Positive kernels for the spin-1 chain with Ising couplings 1/r³ and a transverse field

Each site n ∈ ℤ has a spin Sₙ of length 1 (ħ = 1), and

H = Σₙ Σᵣ J(r) SˣₙSˣₙ₊ᵣ + Σₙ [−Sᶻₙ],

with J(r) = 1/r³ for every r ≥ 1. Bound the ground-state energy per site, e, with no cut-off on the range.

Bounds are rounded outwards (lower ones down, upper ones up), and each term of a lower bound is rounded down. Gaps and percentages come from the printed numbers.

For a block of ℓ adjacent spins with total spin T, let Q(ℓ) = (Tˣ)² ≥ 0. Summed over positions, it holds each pair at distance r < ℓ with weight 2(ℓ − r), and each (Sˣₙ)² with weight ℓ. Since J = 1, 1/8, 1/27, 1/64, 1/125, 1/216, … is convex, the numbers a(ℓ) = [J(ℓ − 1) − 2J(ℓ) + J(ℓ + 1)]/2 are positive: a(4) ≈ 0.00689, a(5) ≈ 0.00213, a(6) ≈ 0.000828, a(7) ≈ 0.000376, …. Per site, the sum of a(ℓ)Q(ℓ) over ℓ ≥ 4 is ½G(0) (Sˣₙ)² + Σᵣ G(r) SˣₙSˣₙ₊ᵣ, where G equals J for r ≥ 3 and continues inwards along a straight line, G(2) = 101/1728, G(1) = 23/288 and G(0) = 175/1728. G is called a positive kernel because this operator is nonnegative.

Taking that operator out of H leaves J − G = 265/288 at r = 1 and 115/1728 at r = 2, the short-range terms, and the self-energy −(175/3456) (Sˣₙ)². This is the sum of the translates of

K = (265/576) (Sˣ₁Sˣ₂ + Sˣ₂Sˣ₃) + (115/1728) Sˣ₁Sˣ₃ − (1/3) (Sᶻ₁ + Sᶻ₂ + Sᶻ₃) − (175/10368) [(Sˣ₁)² + (Sˣ₂)² + (Sˣ₃)²],

and so at least K's lowest level per site. The sectors of K begin at −1.24511 for even parity of the number of steps down from all spins up and −1.195 for odd. So e ≥ −1.2452.

A matrix-product state of bond dimension 24, with blocks of over 49 spins bounded piecewise by Cauchy–Schwarz, gives e ≤ −1.1896. It has ⟨Q(4)⟩ = 0.63, ⟨Q(5)⟩ = 1.38, ⟨Q(6)⟩ = 0.92, ⟨Q(7)⟩ = 1.66 and ⟨Q(12)⟩ = 1.77. Its Σ a(ℓ)⟨Q(ℓ)⟩ over 4 ≤ ℓ ≤ 49 is 0.0095, which is 17% of the gap from −1.1896 down to −1.2452.

Using only blocks with ℓ ≥ 6 gives G(0), …, G(4) ≈ 0.0249, 0.0215, 0.0181, 0.0147, 0.01137, so J − G ≈ 0.9785, 0.1069, 0.0223, 0.0043. Sharing each remaining term unevenly among its copies on five spins gives

K = 0.16 Sˣ₁Sˣ₂ + 0.32925 Sˣ₂Sˣ₃ + 0.32925 Sˣ₃Sˣ₄ + 0.16 Sˣ₄Sˣ₅ + 0.04 Sˣ₁Sˣ₃ + 0.0269 Sˣ₂Sˣ₄ + 0.04 Sˣ₃Sˣ₅ + 0.01115 Sˣ₁Sˣ₄ + 0.01115 Sˣ₂Sˣ₅ + 0.0043 Sˣ₁Sˣ₅ − 0.04 Sᶻ₁ − 0.3 Sᶻ₂ − 0.32 Sᶻ₃ − 0.3 Sᶻ₄ − 0.04 Sᶻ₅ + 0.04 (Sˣ₁)² − 0.04 (Sˣ₂)² − 0.0124 (Sˣ₃)² − 0.04 (Sˣ₄)² + 0.04 (Sˣ₅)².

The sectors of K begin at −1.1977 for even parity and −1.191 for odd. So e ≥ −1.1977 − 0.0002 (rounding of the couplings) = −1.1979.

Below, couplings that fit in a cluster are bounded by minimizing over density matrices with equal left and right marginals. The longer ones are each set to their least value, −J(r), or absorbed in a kernel that equals J at those distances. It is the straight line, or an optimized one that may hold any squares of weighted sums of 25 adjacent spins. A gap is the distance to −1.1896 as a fraction of |e| ≈ 1.1896.

spins | ΣJ beyond the cluster | bond by bond | gap | straight line | gap | optimized | gap | its time
3 | 0.077 | −1.269 | 6.7% | −1.219 | 2.5% | −1.214 | 2.1% | 0.09 s
4 | 0.040 | −1.247 | 4.8% | −1.205 | 1.3% | −1.203 | 1.1% | 0.2 s
5 | 0.024 | −1.216 | 2.2% | −1.1971 | 0.63% | −1.1959 | 0.53% | 2 s

Altogether −1.1959 ≤ e ≤ −1.1896. The lower bound comes from the table's optimized entry for five spins, by a separate certificate that is not printed. On five spins the optimized kernel leaves a gap of 0.0063, 4.2 times smaller than the 0.0264 from bounding far bonds one by one. The kernels there, and the uncertified means of SˣₙSˣₙ₊ᵣ, are:

r | J | straight-line G | optimized G | mean with the optimized G | in the trial state
0 | – | 0.0249 | 0.0144 | – | –
1 | 1.0 | 0.0215 | 0.0086 | −0.612 | −0.645
2 | 0.13 | 0.0181 | 0.0060 | 0.577 | 0.614
3 | 0.037 | 0.0147 | 0.0052 | −0.577 | −0.608
4 | 0.016 | 0.0114 | 0.0056 | 0.612 | 0.605